Beyond T2 with three-electron density matrices: phosphorane (PH₅) with P–H1 and P–H2 and P–H4 at 2.1 Å, (8e, 8o)

The model geometry is D3h, with these bond lengths in Å: P–H1, P–H2, P–H4 1.43; P–H3, P–H5 1.49. From there P–H1, P–H2 and P–H4 are set to 2.1 Å, the pieces moving rigidly. H is the Coulomb Hamiltonian of 8 electrons in the 8 natural orbitals of a ¹A₁ CASSCF/cc-pVDZ solution, with 6 inner orbitals (4 a₁, 1 b₁, 1 b₂) kept full. This finite model is defined by its integrals in double precision, and its lower bounds say nothing about the continuum.

Orbitals (C2v labels; main atomic weights):
1 (b₁): σ(P–H3, P–H5); P 3p 54%, H3/H5 1s 45%
2 (a₁): σ(P–H1); P 3p 52%, H1 1s 32%
3 (b₂): σ(P–H2, P–H4); P 3p 52%, H2/H4 1s 48%
4 (a₁): nonbonding; H1/H2/H4 1s 66%, H3/H5 1s 25%
5 (a₁): σ*(P–H); H3/H5 1s 38%, H1/H2/H4 1s 32%
6 (a₁): σ*(P–H1); P 3p 48%, H1 1s 35%
7 (b₂): σ*(P–H2, P–H4); H2/H4 1s 52%, P 3p 48%
8 (b₁): σ*(P–H3, P–H5); H3/H5 1s 55%, P 3p 45%

The determinant Φ with occupations |22220000⟩ lies at −343.3012 hartree. E is H's lowest singlet eigenvalue, in millihartree (mEh) from there, and −E will be called the correlation energy. How much of the gap that the two-electron conditions leave do the four three-electron conditions close, and which of them matter?

Energy bounds are rounded outwards (lower ones down, upper ones up). The gaps and percentages that follow come from the printed numbers, except the last sentence's shares, which are rounded to add up to 100%.

⟨H⟩ is linear in the one- and two-electron density matrices (the moments), so its minimum under conditions that every state obeys is a lower bound, here certified in interval arithmetic. The minimizing moments are called the optimum. With annihilators a, occupations n = a†a and their total N, ⟨B†B⟩ ≥ 0 for any linear combination B of monomials aa (D), a†a† (Q) or a†a (G). For aaa (T1) or a†aa (T2), the three-electron terms cancel in ⟨B†B + BB†⟩ ≥ 0. The moments are spin-invariant, and obey the sum rules ⟨X(N − 8)⟩ = ⟨XS_z⟩ = 0 for X = 1 or a†a.

Full CI (492 ¹A₁ functions) gives a state Ψ with the leading weights |22220000⟩ 0.798, |21211100⟩ 0.031, |22111010⟩ 0.031, |22202000⟩ 0.021, |20220200⟩ 0.017, |22020020⟩ 0.017. Ψ proves E ≤ −127.6552 and is numerically exact, so a lower bound's gap to that is its own slack. With two-electron moments alone:
conditions | E ≥ | gap | gap over −E | seconds
DQG | −145.86 | 18.2048 | 14% | 0.2
DQG+T1 | −133.04 | 5.3848 | 4.2% | 0.4
DQG+T1+T2 | −128.145 | 0.4898 | 0.38% | 2.2

T1 and T2 each ask only that a sum of two squares be positive. With three-electron moments as further unknowns, each square can be held positive alone: ⟨B†B⟩ ≥ 0 for B of type aaa (D3) and a†a†a† (Q3), which add up to T1, and a†aa (E3) and a†a†a (F3), which add up to T2. The sum rules, now also with X = a†a†aa, tie the 56 electron triples to the 28 pairs. The unknowns grow from 352 to 4,488, and the new conditions are matrices of these sizes, by spatial symmetry.
operators | a₁ | a₂ | b₁ | b₂
D3, Q3, spin 1/2 | 52 | 32 | 42 | 42
D3, Q3, spin 3/2 | 12 | 16 | 14 | 14
E3, F3, spin 1/2 | 160 | 96 | 128 | 128
E3, F3, spin 3/2 | 64 | 48 | 56 | 56

Each line below adds some of them to DQG+T1+T2. An eigenvalue is the least value of a condition's mean square over B with coefficients of norm 1, and the last column has those below −10⁻⁵ of the conditions left out, at the optimum found. That optimum is uncertified. Its three-electron moments do not enter ⟨H⟩ and need not be unique, so one violated inequality can sometimes be mended at no cost, even where the whole condition cannot.
added | E ≥ | gap over −E | share of the DQG+T1+T2 gap closed | seconds | eigenvalues
D3 and Q3 | −128.137 | 0.38% | 1.6% | 53 | E3 −0.0054, F3 −0.0047
E3 | −127.923 | 0.21% | 45% | 63 | D3 −0.00005, Q3 −0.0012, F3 −0.0016
F3 | −127.925 | 0.21% | 45% | 65 | D3 −0.0011, Q3 −0.00006, E3 −0.0015
E3 and F3 | −127.7413 | 0.067% | 82% | 80 | D3 −0.00004, Q3 −0.00003
all four | −127.7382 | 0.065% | 83% | 87 | –

With D3 and Q3, the optimum violates E3, for example on orbitals 5 [σ*(P–H)], 6 [σ*(P–H1)] and 7 [σ*(P–H2, P–H4)]. Take B₁ = a†₅↓a₆↑a₅↑ and B₂ = a†₇↓a₇↑a₆↑.
rounded mean of | Ψ | optimum
B₁†B₁ = n₅↑(1−n₅↓)n₆↑ = n₅↑n₆↑ − n₅↑n₅↓n₆↑ | 0.00167 | 0.00116
B₂†B₂ = n₆↑n₇↑(1−n₇↓) | 0.00138 | 0.00061
B₁†B₂ = −n₆↑a†₅↑a†₇↓a₇↑a₅↓ | 0.00127 | 0.00120
In the last column the cross term's size exceeds the Cauchy–Schwarz limit √(0.00116×0.00061) = 0.00084. For B = B₁ − B₂, ⟨B†B⟩ = 0.00116 + 0.00061 − 2×0.00120 = −0.00063, against 0.00051 in Ψ. T2 lets this pass, because the optimum's ⟨BB†⟩ is about 0.0055, which makes up for it. Imposing this 2×2 block alone gains next to nothing.

With F3, the optimum violates E3, for example on orbitals 1 [σ(P–H3, P–H5)], 4 [nonbonding], 7 [σ*(P–H2, P–H4)] and 8 [σ*(P–H3, P–H5)]. Take B₁ = a†₇↓a₁↓a₁↑, B₂ = a†₇↓a₄↓a₄↑ and B₃ = a†₇↓a₈↓a₈↑.
rounded mean of | Ψ | optimum
B₁†B₁ = n₁↑n₁↓(1−n₇↓) = n₁↑n₁↓ − n₁↑n₁↓n₇↓ | 0.92032 | 0.91972
B₂†B₂ = n₄↑n₄↓(1−n₇↓) | 0.83658 | 0.83501
B₃†B₃ = (1−n₇↓)n₈↑n₈↓ | 0.00297 | 0.00279
B₁†B₂ = (1−n₇↓)a†₁↑a†₁↓a₄↓a₄↑ | 0.00665 | 0.00684
B₁†B₃ = (1−n₇↓)a†₁↑a†₁↓a₈↓a₈↑ | −0.04909 | −0.04921
B₂†B₃ = (1−n₇↓)a†₄↑a†₄↓a₈↓a₈↑ | −0.01603 | −0.01664
For B = 2B₁ + B₂ + 36B₃, the last column gives ⟨B†B⟩ = 4×0.91972 + 0.83501 + 1296×0.00279 + 4×0.00684 − 144×0.04921 − 72×0.01664 = −0.12723, against 0.17046 in Ψ. T2 lets this pass, because the optimum's ⟨BB†⟩ is about 86, which makes up for it. Imposing this 3×3 block alone gains next to nothing.

The optima can be compared with Ψ. In this selection, n with no arrow counts both spins, and S is an orbital's spin.
rounded mean of | Ψ | all four | DQG+T1+T2 | DQG
n₁ | 1.982 | 1.982 | 1.981 | 1.969
n₂, n₃ | 1.881 | 1.881 | 1.880 | 1.874
n₄ | 1.821 | 1.820 | 1.819 | 1.811
n₅ | 0.149 | 0.150 | 0.151 | 0.174
n₆, n₇ | 0.136 | 0.136 | 0.137 | 0.134
n₈ | 0.015 | 0.015 | 0.015 | 0.029
a†₅↑a†₅↓a₄↓a₄↑ | −0.145 | −0.146 | −0.147 | −0.164
a†₆↑a†₆↓a₂↓a₂↑ | −0.140 | −0.140 | −0.141 | −0.164
a†₆↑a†₆↓a₄↓a₄↑ | −0.083 | −0.083 | −0.082 | −0.067
S₂·S₄ | −0.032 | −0.032 | −0.032 | −0.031
S₅·S₆ | −0.028 | −0.028 | −0.029 | −0.016

So −127.7382 ≤ E ≤ −127.6552. The three-electron conditions divide the gap by about 0.4898/0.0830 = 5.9, for 40 times the run time. What is left is the sum of the certificate's squares in Ψ. In the one found, before rounding, E3 holds 47%, F3 holds 47%, Q3 holds 3% and D3 holds 3%.